Free energy of a three-colour plaquette model on the square lattice

Each site of the infinite square lattice has one of the colours a, b, c. Counting the distinct colours in it, each 2×2 block has Boltzmann weight 1 with one colour; 2 with three colours; and is otherwise forbidden. Bound κ = lim Z^(1/N), where Z sums these weights on a rectangle of N sites with free boundaries. The free energy per site is −kT ln κ.

Bounds are rounded outwards (lower ones down, upper ones up), and the gaps between them come from the printed numbers.

Let λₙ and μₙ be the growth factors of Z per row on an open strip and on a cylinder, with rows of n sites. Building Z column by column instead uses a matrix S that is symmetric, because the weights are mirror symmetric. Rayleigh's principle for S, with half of a strip as trial vector, gives κ^(n−m) ≥ λₙ/λₘ for odd m < n, and tr Sⁿ gives κⁿ ≤ μₙ for even n (Calkin–Wilf).

Each growth factor is the top eigenvalue of a transfer matrix T. Rows equivalent under spatial symmetry or any permutation of the states form one class. Entry (i, j) sums the weights of all rows of class j that can follow one of class i. Rows that are forbidden, or that nothing can follow, are left out.

Strip of 1, on a alone: λ₁ = 3.
Strip of 2, on aa, ab: T = [1 4; 2 8], so λ₂ = 9.
Cylinder of 2, joined both ways round, on aa, ab: T = [1 8; 4 16], so μ₂ = (17 + √353)/2 ≈ 17.894.
Strip of 3, on aaa, aab, aba, abc: T = [1 0 8 0; 0 6 8 4; 4 16 16 8; 0 8 8 12] maps (5, 8, 18, 12) to (149, 240, 532, 352), so 352/12 ≤ λ₃ ≤ 240/8. Numerically, λ₃ ≈ 29.603.
Cylinder of 3, on aaa, aab, abc: T = [1 0 0; 0 20 0; 0 0 16], so μ₃ = 20.
Strip of 4, on aaaa, aaab, aaba, aabb, aabc, abab, abac, abba, abbc, abca: T = [1 0 0 0 0 16 0 0 0 0; 0 2 8 0 0 16 8 0 0 0; 0 8 12 4 4 16 16 8 8 0; 0 0 8 0 0 0 16 0 8 0; 0 0 4 0 8 0 24 0 8 8; 8 32 32 0 0 32 32 16 16 0; 0 8 16 8 24 16 32 8 8 16; 0 0 16 0 0 16 16 4 0 0; 0 0 16 8 16 16 16 0 4 8; 0 0 0 0 16 0 32 0 8 16] maps (8, 13, 23, 10, 15, 48, 37, 19, 24, 20) to (776, 1274, 2184, 968, 1452, 4624, 3528, 1804, 2304, 1936), so 1804/19 ≤ λ₄ ≤ 1274/13. Numerically, λ₄ ≈ 95.884.
Cylinder of 4, on aaaa, aaab, aabb, aabc, abab, abac: T = [1 0 0 0 32 0; 0 20 0 0 32 16; 0 0 0 0 0 32; 0 0 0 48 0 32; 16 128 0 0 64 64; 0 32 32 64 32 48] maps (10, 15, 6, 9, 45, 27) to (1450, 2172, 864, 1296, 6688, 3984), so 864/6 ≤ μ₄ ≤ 6688/45. Numerically, μ₄ ≈ 147.19.

Each eigenvalue lies between a Rayleigh quotient and the largest ratio (Tv)ᵢ/vᵢ of a positive vector (Collatz–Wielandt), and what follows uses those enclosures unrounded, or the exact values. The table takes the best m, and gives the least gap so far in ln κ over the estimated entropy, Δ ≈ 0.50 per site.
n | m | κ ≥ | κ ≤ | gap/Δ | time
2 | 1 | 3.0000 | 4.2302 | 69% | <0.01 s
3 | 1 | 3.1413 | – | 60% | <0.01 s
4 | 3 | 3.2389 | 3.4832 | 15% | <0.01 s
5 | 3 | 3.2448 | – | 14% | <0.01 s
6 | 5 | 3.2495 | 3.3322 | 5.0% | <0.01 s
7 | 5 | 3.2499 | – | 5.0% | <0.01 s
8 | 7 | 3.2505 | 3.2842 | 2.1% | 0.1 s
9 | 7 | 3.2506 | – | 2.1% | 0.08 s
10 | 9 | 3.2508 | 3.2659 | 0.93% | 1 s
11 | 9 | 3.2508 | – | 0.93% | 0.9 s
12 | 11 | 3.2508 | 3.2581 | 0.45% | 12 s

Parity matters here: λ₃/λ₂ = 3.289 exceeds κ and μ₃^(1/3) = 2.714 is below κ.

Altogether 1.1789 ≤ ln κ ≤ 1.1812. With all weights raised to the powers 1 ∓ 0.2, μ₁₂ gives κ ≤ 2.8387 and κ ≤ 3.7400. As ln κ is convex in that power, chords to κ ≥ 3.2508 bound its slope, the mean log weight per site: 0.677 ≤ ⟨ln w⟩ ≤ 0.701. So the entropy has 0.477 ≤ ln κ − ⟨ln w⟩ ≤ 0.505.